Rydberg blockade on a trivalent cage of 4 triangles and 6 hexagons, at detuning Δ = 1

Among 16 atoms, the blockaded pairs are the path 1–2–…–16, 1–7, 1–16, 2–4, 3–13, 5–11, 6–8, 9–15, 10–12, 14–16. No such pair may be doubly excited. In units of half the Rabi frequency, H = −Σ σˣᵢ − Δk on the allowed configurations, where k counts excited atoms and Δ = 1. Bound the lowest energy E₀.

Bounds, including those on Hψ/ψ, ⟨k⟩ and the cliques' levels, are rounded outwards (lower ones down, upper ones up). Widths come from the printed bounds.

Keeping the blockade only inside the cliques {1}, {2,3,4}, {5,11}, {6,7,8}, {9,10}, {12,13}, {14,15,16} enlarges the space, which can only lower the energy. Each clique is then a superatom whose drive grows as √size, with lowest level −(1 + √(1 + 4×3))/2 > −2.303, −(1 + √(1 + 4×2))/2 = −2 and −(1 + √(1 + 4×1))/2 > −1.619, so E₀ ≥ −3×2.303 − 3×2 − 1.619 = −14.528.

Off-diagonal elements are ≤ 0, so E₀ ≥ min Hψ/ψ for any ψ > 0 (Barta). The N(k) configurations with k excitations leave at most F(k) atoms free to be excited. Take ψ = 0.83ᵏ. Then Hψ/ψ (last column) is lowest for an excited set that leaves the most free:
k | N | such a set | its free atoms | F | −k/0.83 − k − 0.83F ≥
0 | 1 | {} | {1…16} | 16 | −13.28
1 | 16 | {1} | {3,4,5,6,8…15} | 12 | −12.17
2 | 96 | {1,3} | {5,6,8…12,14,15} | 9 | −11.88
3 | 268 | {1,3,14} | {5,6,8…12} | 7 | −12.43
4 | 348 | {1,3,5,8} | {10,12,14,15} | 4 | −12.14
5 | 180 | {1,3,5,8,10} | {14,15} | 2 | −12.69
6 | 28 | {1,3,5,8,10,14} | {} | 0 | −13.23
So this ψ gives E₀ ≥ −13.28. From above, ψ = 0.85ᵏ weights the rows by N×0.7225ᵏ ≈ 1, 11.6, 50.1, 101, 94.8, 35.4, 3.98. The unrounded weights give ⟨k⟩ ≥ 3.340, so E₀ ≤ −(1 + 2/0.85)⟨k⟩ ≤ −11.19.

Now let ψ be any function of k. Barta gives E₀ ≥ −12.36 if every ratio r(k) = ψ(k+1)/ψ(k) has F(k)r(k) ≤ 12.36 − k − k/r(k−1). Rounding each down:
  r(0) = 12.36/16 → 0.772
  r(1) = (12.36 − 1 − 1/0.772)/12 → 0.838
  r(2) = (12.36 − 2 − 2/0.838)/9 → 0.885
  r(3) = (12.36 − 3 − 3/0.885)/7 → 0.852
  r(4) = (12.36 − 4 − 4/0.852)/4 → 0.916
  r(5) = (12.36 − 5 − 5/0.916)/2 → 0.95
and finally 12.36 − 6 − 6/0.95 ≈ 0.044 ≥ 0. This is a tridiagonal eigenproblem with squared off-diagonals (k+1)F(k) = 16, 24, 27, 28, 20, 12. Rayleigh's upper bound replaces F(k) by its mean (k+1)N(k+1)/N(k), giving 16, 2²×96/16 ≈ 24.0, 3²×268/96 ≈ 25.1, 4²×348/268 ≈ 20.8, 5²×180/348 ≈ 12.9, 6²×28/180 ≈ 5.60.

Or each excited atom brings its own factor:
atoms | neighbours | factor | true occupation ≈
1, 5, 9, 13 | 1: {2,7,16} | 0.96 | 0.30
2, 3, 4, 6, 7, 8, 10, 11, 12, 14, 15, 16 | 2: {1,3,4} | 0.78 | 0.20
Of the 937 configurations, none is worse than the first of these three:
  {1,3,5,8,10,14} excited, none free: −6 − 2/0.96 − 4/0.78 ≥ −13.212
  none excited, all free: −4×0.96 − 12×0.78 ≥ −13.200
  {1,4,6,9,11,13} excited, none free: −6 − 3/0.96 − 3/0.78 ≥ −12.972
So E₀ ≥ −13.212, against −13.28 with one factor.

Barta's and Rayleigh's bounds, each optimized separately, with parameters counted after symmetry and widths relative to the 5.4184 that driving provably gains below −6:
  ψ(k), from the two tridiagonal eigenvalues (6 parameters): [−12.3537, −11.2395], 21%
  a factor per excited atom (2 parameters): [−13.2075, −11.2409], 36%
  × a function of k (7 parameters): [−12.3537, −11.2774], 20%
  × a factor per free atom (9 parameters): [−11.7665, −11.4046], 6.7%
  × second-neighbour pair factors (10 parameters): [−11.6809, −11.4077], 5.0%
  eigenvector (all 937 configurations): [−11.4185, −11.4184]

Elsewhere ψ(k) gives [−3.35, −3.32] at Δ = −4, [−9.05, −8.40] at Δ = 0, [−16.57, −15.12] at Δ = 2 and [−120.60, −120.28] at Δ = 20. For large Δ the ends approach −6Δ − 12/Δ and −6Δ − 5.60/Δ.